Delsarte–Yudin bounds for 51 particles on the sphere S¹⁶ with the Gaussian core exp(−2.5r²)

N = 51 classical particles lie on the unit sphere in ℝ¹⁷, and r is the chord between two. The energy E sums exp(−2.5r²) over all 1275 pairs, and E₀ is its minimum.

Bounds are rounded outwards (lower ones down, upper ones up). Gaps come from the printed bounds, and shares of the gap are rounded so that they add up.

With t = x·y = 1 − r²/2, a pair has f(t) = exp(5t − 5). The zonal polynomials of S¹⁶ are P₁ = t, P₂ = (17t² − 1)/16, P₃ = (19t³ − 3t)/16, P₄ = (133t⁴ − 38t² + 1)/96, … By the addition theorem, each structure factor S_k = 1 + (2/51) Σ_pairs P_k(t) is a sum of squares. For h = Σ c_k P_k,
E = 1300.5 c₀ − 25.5 h(1) + Σ_pairs (f − h) + 25.5 Σ_(k≥1) c_k S_k,
so E₀ ≥ 1300.5 c₀ − 25.5 h(1) if h ≤ f and c₁, c₂, … ≥ 0.

Where should h touch f? The uniform moments are ⟨t^j⟩ = 0, 1/17, 0, 3/323, … If S₁ to S_m vanished, a particle's 50 partners would have Σ t^j = 51⟨t^j⟩ − 1 = −1, 2, −1, −10/19, … up to j = m. Rule m, the Gauss or Radau quadrature for these sums, puts w partners at each root t of a polynomial. As f's derivatives are nonnegative, its Hermite interpolant there is an h ≤ f. Each has c_k ≥ 0, and proves E₀ ≥ 25.5 Σ w f. The last column is the rule's own 1 + Σ w P_(m+1)(t), which no real configuration can make negative. All entries are calculated from the unrounded t and w.
m | polynomial | t (w) | f(t) | lower bound | S_(m+1)
1 | 50t + 1 | −0.020 (50) | 0.006097 | 7.77 | −2.1
2 | (t + 1)(49t − 1) | −1 (1.98), 0.020 (48.02) | 4.540×10⁻⁵, 0.007462 | 9.13 | −1.2
3 | 33t² + 16t − 1 | −0.541 (6.37), 0.056 (43.63) | 0.0004509, 0.008916 | 9.993 | 1.5
At m = 4, the rule has a root outside (−1, 1). Rule 3 has S₅ = 1.2, S₆ = 0.85, S₇ = 0.98, S₈ = 1.0, S₉ = 1.0, and nothing negative up to k = 16, so by duality those degrees add nothing.

For an explicit h of degree 3, round the nodes to −0.55, −0.55, 0.05, 0.05 (doubled where h is tangent). Calculated unrounded and shown to 6 decimals, f's divided differences are
order 0: 0.000431, 0.000431, 0.008652, 0.008652
order 1: 0.002154, 0.013702, 0.043258
order 2: 0.019246, 0.049261
order 3: 0.050025
h = 0.000431 + 0.002154(t + 0.55) + 0.019246(t + 0.55)² + 0.050025(t + 0.55)²(t − 0.05)
= 0.006681 + 0.035706t + 0.071773t² + 0.050025t³
= 0.010903 + 0.043605 P₁ + 0.067551 P₂ + 0.042126 P₃.
Here f − h = (t + 0.55)²(t − 0.05)² f⁽⁴⁾(ξ)/24 ≥ 0, h(1) = 0.164185 and E₀ ≥ 9.99.

The best of 1000 numerical descents has, numerically, 10 kinds of site, with t from −0.836 to 0.224. Its verified energy gives 9.993 ≤ E₀ ≤ 10.423. Random positions average 17.460, so the correlation energy (the amount that the upper bound saves) is 7.037. Relative to the correlation energy, the gap is 38% at degree 1, 18% at 2 and 6.1% at 3.

Of the remaining gap of 0.430, Σ (f − h) supplies 74.4% (all shares are uncertified, and from unrounded values). Here the trial's pairs are assigned to the relaxed optimum's nearest shell in t:
r | partners, relaxed | partners, trial | share of gap
1.374 | 43.6 | 45.45 | 71.0%
1.755 | 6.37 | 4.55 | 3.4%
The S_k supply 25.6%. Forbidding P_k at degree 3 adds the last column to the relative gap. A 0 means zero within the solvers' tolerance.
k | c_k | relaxed S_k | trial S_k | share of gap | loss
1 | 0.0441 | 0 | 9.9×10⁻⁶ | under 0.1% | 129%
2 | 0.0689 | 0 | 0.022 | 8.9% | 32%
3 | 0.0437 | 0 | 0.064 | 16.7% | 12%

No slack term can exceed the gap, so a ground state has every r ≥ 0.47 (by interval bounds on the last f − h; the trial's least is 1.246) and S₁ ≤ 0.430/(25.5c₁) ≤ 0.39, or |Σx| ≤ 4.5.